Exactly solvable pieces for the mixed-spin (1, 1/2) Heisenberg model on a 1/8-depleted simple cubic lattice, J = (1/2, 1/2, −2/3, 1)

Spins 1 (A and D sites) and 1/2 (B and C sites) sit on an infinite simple cubic lattice with 1/8 of its sites removed. Its 3D cell has seven sites (A1, A2, B, C1, C2, D1, D2), and C1(0,−1,0) is C1 shifted by (0,−1,0) cells. Each cell's 18 bonds form four symmetry classes:
class 1, J₁ = 1/2: A1–C1(0,−1,0), A1–C1(−1,−1,0), A1–C2, A1–C2(−1,0,0), A2–C1(0,0,1), A2–C1(−1,0,1), A2–C2, A2–C2(−1,0,0) (making sheets)
class 2, J₂ = 1/2: B–D1, B–D1(1,0,0), B–D2, B–D2(1,0,0) (making one-dimensional strands)
class 3, J₃ = −2/3: A1–D1, A1–D2(0,−1,0), A2–D1(0,0,1), A2–D2 (making chains)
class 4, J₄ = 1: B–C1, B–C2 (making three-site paths)
H = Σ J Sᵢ·Sⱼ counts each bond once, with ħ = 1. Bound the ground-state energy per site, e.

Decimal bounds are rounded outwards (lower ones down, upper ones up). Gaps and percentages come from the printed numbers.

Let cₖ be the mean of ⟨S·S⟩ over class k. The classes have 8/7, 4/7, 4/7 and 2/7 bonds per site, so e = (4/7)c₁ + (2/7)c₂ − (8/21)c₃ + (2/7)c₄. An operator inequality on a small piece, averaged over its symmetry copies, constrains c₁, c₂, c₃ and c₄ in any state. Minimizing e under such constraints gives a lower bound. A piece's sites are numbered as listed, and a sum of spins shares its letter with its quantum number.

Single bonds allow −1 ≤ c₁, c₂ ≤ 1/2 for spins 1/2 and 1, −2 ≤ c₃ ≤ 1 for spins 1 and 1 and −3/4 ≤ c₄ ≤ 1/4 for spins 1/2 and 1/2, so e ≥ −61/42, with the optimum c = (−1, −1, 1, −3/4).

Stars.
(a) On the five-arm star {C1, B, A1(0,1,0), A2(0,0,−1), A1(1,1,0), A2(1,0,−1)}, K = S₂+…+S₆ and T = S₁+K give S₁·K = (1/2)T(T+1) − (1/2)K(K+1) − 3/8, with minimum −11/4 at (K, T) = (9/2, 4) (next −9/4 at (7/2, 3), then −7/4 at (5/2, 2)). Its bonds 1–3, 1–4, 1–5, 1–6 (class 1) and 1–2 (class 4) give 4c₁ + c₄ ≥ −11/4, which the last optimum's −19/4 violates.
(b) On the six-arm star {B, C1, C2, D1, D2, D1(1,0,0), D2(1,0,0)}, K = S₂+…+S₇ and T = S₁+K give S₁·K = (1/2)T(T+1) − (1/2)K(K+1) − 3/8, with minimum −3 at (K, T) = (5, 9/2) (next −5/2 at (4, 7/2), then −2 at (3, 5/2)). Its bonds 1–4, 1–5, 1–6, 1–7 (class 2) and 1–2, 1–3 (class 4) give 4c₂ + 2c₄ ≥ −3, which the last optimum's −11/2 violates.
By c₃ ≤ 1, (a) and (b), e = (8/21)(−c₃) + (1/7)(4c₁ + c₄) + (1/14)(4c₂ + 2c₄) ≥ −8/21 − 11/28 − 3/14 = −83/84, now at c = (−5/8, −5/8, 1, −1/4).

Complete multipartite pieces.
(c) On the square {C2, C2(−1,0,0), A1, A2} (opposite corners first), K = S₁+S₂, L = S₃+S₄ and T = K+L give K·L = (1/2)T(T+1) − (1/2)L(L+1) − (1/2)K(K+1), with minimum −3 at (K, L, T) = (1, 2, 1) (next −2 at (1, 1, 0)). Its four bonds of class 1 give 4c₁ ≥ −3, which the last optimum's −5/2 satisfies.
They gain nothing, as c = (−5/8, −5/8, 1, −1/4) still satisfies all 3 inequalities kept for these pieces. The others are c₁ + c₂ + c₃ + c₄ ≥ −15/4, from equal weights on the square {B, A1, C2, D1} (opposite corners first); and 4c₂ ≥ −3, from equal weights on the square {B, B(1,0,0), D1(1,0,0), D2(1,0,0)} (opposite corners first).

Trial states give upper bounds.
Put B, C1 and C2 down and A1, A2, D1 and D2 up in every cell. Then 8 of 8, 4 of 4, 0 of 4 and 0 of 2 bonds are antiparallel, so c = (−1/2, −1/2, 1, 1/4) and e ≤ −31/42 < −0.7380.
On each antiparallel bond, with i up and j down, now apply exp(−2iθ SˣᵢSʸⱼ), and write s = sin θ, u = cos θ. These gates commute, and a partner of spin S shortens a site's mean spin by u^(2S). Summing 2S over a site's partners gives m = 4 (A1, A2), 8 (B, C1, C2) and 2 (D1, D2). With g = uᵐ⁻¹, a gated bond's ⟨S·S⟩ is multiplied by gᵢgⱼ + s(gᵢ + gⱼ), and any other's by u^(2S) for each partner that its ends don't share:
  c₁ = −(1/2)u¹⁰ − (1/2)su³ − (1/2)su⁷
  c₂ = −(1/2)u⁸ − (1/2)su − (1/2)su⁷
  c₃ = u⁶
  c₄ = (1/4)u¹⁶
At s = 0.15, c ≈ (−0.5880, −0.5999, 0.9340, 0.2084) and e ≤ −0.8036.

Each row keeps the pieces above it, except in the last column. Gaps run from the exact fractions above to the −0.8036 of the gated state, relative to its magnitude.
pieces added | inequalities kept for these pieces (the strongest for each left side) | e ≥ | gap | e ≥ from these and single bonds
single bonds | 8 | −1.4524 | 81% | −1.4524
stars | 19 | −0.9881 | 23% | −0.9881
complete multipartite pieces | 3 | −0.9881 | 23% | −1.2381
The last column also rests on:
  for complete multipartite pieces, e = (8/21)(−c₃) + (2/7)c₄ + (1/7)(4c₁) + (1/14)(4c₂) ≥ −8/21 − 3/14 − 3/7 − 3/14 = −26/21
Of the inequalities kept in all rows together, 17 aren't printed above, as no bound in the table needs them.

So −0.9881 ≤ e ≤ −0.8036. The gated state leaves slack 0.0660 in c₃ ≤ 1, 0.6064 in (a) and 1.0172 in (b). Multiplied by 8/21, 1/7 and 1/14, that is 14%, 47% and 39% of the gap of 0.1845. With e ≤ −0.8036, single bonds and the lettered inequalities force −0.750 ≤ c₁ ≤ −0.177; −0.875 ≤ c₂ ≤ 0.271; c₃ ≥ 0.515.

Varying J₁ alone also uses:
  4c₁ ≥ −5/2, from equal weights on the four-arm star {C1, A1(0,1,0), A2(0,0,−1), A1(1,1,0), A2(1,0,−1)}
  2c₂ + 2c₄ ≥ −2, from equal weights on the four-arm star {B, C1, C2, D1, D2}
The bound is then a broken line:
J₁ | optimal c | e ≥
0 to 1/2 | (−9/16, −1/2, 1, −1/2) | −2/3 − (9/14)J₁
1/2 to 2 | (−5/8, −5/8, 1, −1/4) | −53/84 − (5/7)J₁